Local-energy lower bounds in the singlet M = 0⁻ sector of charges −1, −1, +5 with masses 1, 1, 1 in a plane

Particles 1, 2 and 3 have charges −1, −1, +5 and masses 1, 1, 1, and move in a continuous plane, with 1/r potentials. The first two are identical, with spin ½. With ħ = 1,
H = p₁²/2 + p₂²/2 + p₃²/2 − 5/r₁ − 5/r₂ + 1/r₁₂,
where r₁ and r₂ are measured from particle 3 and p₃ = −p₁ − p₂.
The singlet M = 0⁻ sector has angular momentum 0, odd parity under reflection and symmetry in the positions of 1 and 2. It has no s orbitals, so its continuum starts at E∞ = −25/9, the 2p energy of the pair (1, 3), whose reduced mass is 0.5. Bound the bottom E₁ of its spectrum from below without knowing any higher level, with gaps relative to the binding energy B = E∞ − E₁.

Bounds and the final range are rounded outwards (lower ends down, upper ends up). Gaps come from the printed numbers.

Barta's inequality. Every function of the sector is A times a function of r₁, r₂, r₁₂, with A = x₁y₂ − y₁x₂. Exchange symmetry forces a node on r₁ = r₂. Take φ = N exp(−S) with N = A(r₂² − r₁²), which needn't be normalizable. Writing ψ = φf gives ⟨H⟩ = ∫ |φ|² Σᵢ|∇ᵢf|²/(2mᵢ) + ⟨Hφ/φ⟩, so E₁ is at least the infimum of the local energy Hφ/φ = V + Σᵢ(ΔᵢS − |∇ᵢS|² + 2∇ᵢS·∇ᵢN/N)/(2mᵢ), as the kinetic energy annihilates N. The poles of the potential V cancel if S's slope in each distance is exactly that pair's reduced mass times its attraction, divided by ½ (in a plane) plus the order of N's zero where that pair meets, here 0.5 × 5/1.5 and −0.5 × 1/2.5. That gives S₀ = (5/3)r₁ + (5/3)r₂ − 0.2r₁₂ and, with θᵢ the angle at particle i,
Hφ/φ = −1259/225 + (1/3) cos θ₁ + (1/3) cos θ₂ − (25/9) cos θ₃ + (20/3 + (10/3) cos θ₃)/(r₁ + r₂),
whose last term is positive and vanishes far out. The rest is least on a straight line, since a stationary triangle would need all three cosines' coefficients to share a strict sign. With particle 1, 2 or 3 in the middle it is −628/75, −628/75 or −484/225, so E₁ ≥ −628/75. Dropping the repulsion and p₃² gives −68/9, which is better. From above, 142 Hylleraas terms give E₁ ≤ −3.551733, which sets the scale B ≈ 0.7740.

Cubic corrections. Take S = S₀ + P/(ℓ² + r₁² + r₂²) with ℓ = 7, where the cubic P leaves those slopes unchanged wherever two particles meet. Hφ/φ is concave in P, so the best P solves a convex problem. Its terms were dropped one at a time, always the one least missed on a sample of triangles. The table admits them in the reverse order, and gives the best bound so far:
term added | E₁ ≥ | gap/B
(r₁³ + r₂³) | −5.31 | 2.3
(r₁ + r₂)(r₁r₂ − r₁₂²) | −4.94 | 1.8
r₁₂² | −4.6 | 1.4
r₁₂³ | −4.188 | 0.82
[r₁r₂(r₁ + r₂ − r₁₂) + r₁₂(r₁² + r₂²)/2] | −4.082 | 0.69
(r₁² + r₂²) | −3.999 | 0.58
With all the terms, ℓ = 1 gives −4.474, ℓ = 3 gives −4.123 and ℓ = 20 gives −4.508.

Certificates. Clearing denominators turns Hφ/φ − E into a polynomial of degree 12, and its Bernstein coefficients are checked to be nonnegative on boxes of size and shape that cover all triangles, however large. With P's coefficients rounded, which can cost a little,
P = −1.87(r₁³ + r₂³) proves E₁ ≥ −5.33;
P = −0.75(r₁³ + r₂³) − 0.38(r₁ + r₂)(r₁r₂ − r₁₂²) proves E₁ ≥ −4.94;
P = 2.83r₁₂² − 1.47(r₁³ + r₂³) − 0.551r₁₂³ − 0.764(r₁ + r₂)(r₁r₂ − r₁₂²) + 0.425[r₁r₂(r₁ + r₂ − r₁₂) + r₁₂(r₁² + r₂²)/2] proves E₁ ≥ −4.096. On a few triangles, the local energy of S₀ compares as follows with that for the last P, whose three parts use the unrounded slopes:
r₁, r₂, r₁₂ | Hφ/φ for S₀ | S's three slopes | V | terms linear in S | quadratic term | Hφ/φ
2, 4, 2 | −6.71 | 1.35, 0.775, 0.146 | −3.250 | 3.414 | −3.417 | −3.253
2, 10, 8 | −7.54 | 1.55, 0.0117, 0.452 | −2.87500 | 2.65416 | −1.92564 | −2.14648
4, 6, 8 | −3.80 | 1.18, 0.547, 0.420 | −1.96 | 0.55 | −2.25 | −3.66
4, 20, 20 | −5.22 | 1.74, 0.0558, 0.316 | −1.450 | 1.294 | −3.225 | −3.381
6, 8, 10 | −4.65 | 0.957, 0.394, 0.512 | −1.358 | 0.161 | −1.787 | −2.984
12, 16, 20 | −4.89 | 0.973, 0.309, 0.493 | −0.679 | −0.008 | −1.696 | −2.383

What holds the cubic bound down at ℓ = 7. The dual optimum (uncertified) is a distribution over the triangles where Hφ/φ is least, here with r₁ ≤ r₂. Each row merges nearby triangles and shows the heaviest:
weight | r₁, r₂, r₁₂
45% | 0.74, 2.43, 1.69 (flat)
32% | 3.2, 10.7, 13.3
20% | infinitely large, as ≈ 0 : 1.00 : 1.00 (flat)
3% | 12.7, 44.7, 50.9
< 1% | all others

Higher degrees. Take S = S₀ + P/(ℓ² + r₁² + r₂²)ⁿ, with P of degree 2n + 1 and ℓ from a coarse scan:
n | coefficients | ℓ | E₁ ≥ | gap/B | seconds
1 | 6 | 7 | −3.999 | 0.58 | 0.9
2 | 23 | 10 | −3.5752 | 0.030 | 6
3 | 55 | 7 | −3.55554 | 0.0049 | 30
4 | 106 | 4 | −3.552266 | 6.9e-4 | 80
So −3.552266 ≤ E₁ ≤ −3.551733. The binding energy lies between 0.773955 and 0.774489.